Partition function of an Ising ferromagnet on the complete bipartite graph K(4,6)

Spins σ = ±1 on sites a to j have H = −ΣJσσ′ over 24 bonds.
J = 1: ae, af, ag, ah, ai, aj, be, bf, bg, bh, bi, bj, ce, cf, cg, ch, ci, cj, de, df, dg, dh, di, dj
Bound ln Z at kT = 2.

Bounds are rounded outwards (lower ones down, upper ones up), and the gaps between them come from the printed numbers.

As a trial state, keep only the tree ah, ai, bh, ch, de, df, dg, dh, dj. Correlations multiply along it, with t = tanh(1/2) = 0.4621, so the other bonds' J⟨σσ⟩ are: ae via hd, t³; af via hd, t³; ag via hd, t³; aj via hd, t³; be via hd, t³; bf via hd, t³; bg via hd, t³; bi via ha, t³; bj via hd, t³; ce via hd, t³; cf via hd, t³; cg via hd, t³; ci via ha, t³; cj via hd, t³; di via ha, t³. Gibbs–Bogoliubov adds (15t³)/T to 10 ln 2 + 9 ln cosh(1/2), so ln Z ≥ 8.752. Retuning the tree's correlations gives 12.790, with dh moving most, to over 0.9999.

If a random tree contains each bond with probability ρ, then H is the mean of tree models with couplings J/ρ, and convexity bounds ln Z from above. With the three trees
af, ah, ai, bi, cg, cj, de, di, dj
ag, aj, be, bf, bg, ch, ci, cj, dh
ae, bh, bj, ce, cf, ch, df, dg, di
equally likely, ln Z ≤ 10 ln 2 + 7 ln cosh(3/2) + 2 ln cosh(3/4) ≤ 13.437. Over all 221,184 spanning trees, ρ is the effective resistance: 3/8 on every bond. That gives 13.298.

Any n sites can hold Σρ ≤ n − 1, and within that limit the best ρ evens out |J|/ρ. The densest part is the whole graph, with Σ|J| = 24 for nine tree bonds. So ln Z ≤ 10 ln 2 + 9 ln cosh(4/3) ≤ 13.298, whatever the signs.

Splitting Z by the relative signs of some spins merges them into one, which feels the sum of their fields. Each line bounds one branch's ln Z with its own best ρ, after any constant ΣJσσ′/T among the merged spins.
a = b: field 2e + 2f + 2g + 2h + 2i + 2j; 9 ln 2 + 8 ln cosh(3/2) ≤ 13.082
a = −b: field 0; 9 ln 2 + 7 ln cosh(6/7) ≤ 8.546
a = b = c: field 3e + 3f + 3g + 3h + 3i + 3j; 8 ln 2 + 7 ln cosh(12/7) ≤ 12.917
a = b = −c: field e + f + g + h + i + j; 8 ln 2 + 7 ln cosh(6/7) ≤ 7.853
a = −b = c: field e + f + g + h + i + j; 8 ln 2 + 7 ln cosh(6/7) ≤ 7.853
a = −b = −c: field −e − f − g − h − i − j; 8 ln 2 + 7 ln cosh(6/7) ≤ 7.853
a = b = c = d: field 4e + 4f + 4g + 4h + 4i + 4j; 7 ln 2 + 6 ln cosh(2) ≤ 12.80205
a = b = c = −d: field 2e + 2f + 2g + 2h + 2i + 2j; 7 ln 2 + 6 ln cosh(1) ≤ 7.45472
a = b = −c = d: field 2e + 2f + 2g + 2h + 2i + 2j; 7 ln 2 + 6 ln cosh(1) ≤ 7.45472
a = b = −c = −d: field 0; 7 ln 2 ≤ 4.85204
a = −b = c = d: field 2e + 2f + 2g + 2h + 2i + 2j; 7 ln 2 + 6 ln cosh(1) ≤ 7.45472
a = −b = c = −d: field 0; 7 ln 2 ≤ 4.85204
a = −b = −c = d: field 0; 7 ln 2 ≤ 4.85204
a = −b = −c = −d: field −2e − 2f − 2g − 2h − 2i − 2j; 7 ln 2 + 6 ln cosh(1) ≤ 7.45472
The table sums Z over the branches, giving each its own retuned tree for the lower bound. The spins are picked greedily for the upper bound, in an untimed search. Gaps are relative to ln Z − 10 ln 2, which by enumeration is 5.891.
spins merged | ln Z ≥ | ln Z ≤ | gap | time
ab | 12.816 | 13.093 | 4.7% | 0.09 s
abc | 12.819 | 12.936 | 2.0% | 0.2 s
abcd | 12.821 | 12.822 | 0.017% | 0.02 s

Of 90 rings of 4 bonds, none is frustrated. Enumeration gives the levels −24 (×2), −16 (×12), −12 (×8), −8 (×78), … and ln Z = 12.822. Bethe's choice ρ = 1 gives 9.814, which the bounds already show to be too low. At other temperatures, without branching, ln Z is bounded as follows.
T | tree ≥ | exact | reweighted ≤
8 | 7.00 | 7.14 | 7.43
4 | 7.61 | 8.06 | 8.80
1 | 24.69 | 24.70 | 24.74
1/2 | 48.69 | 48.69 | 48.70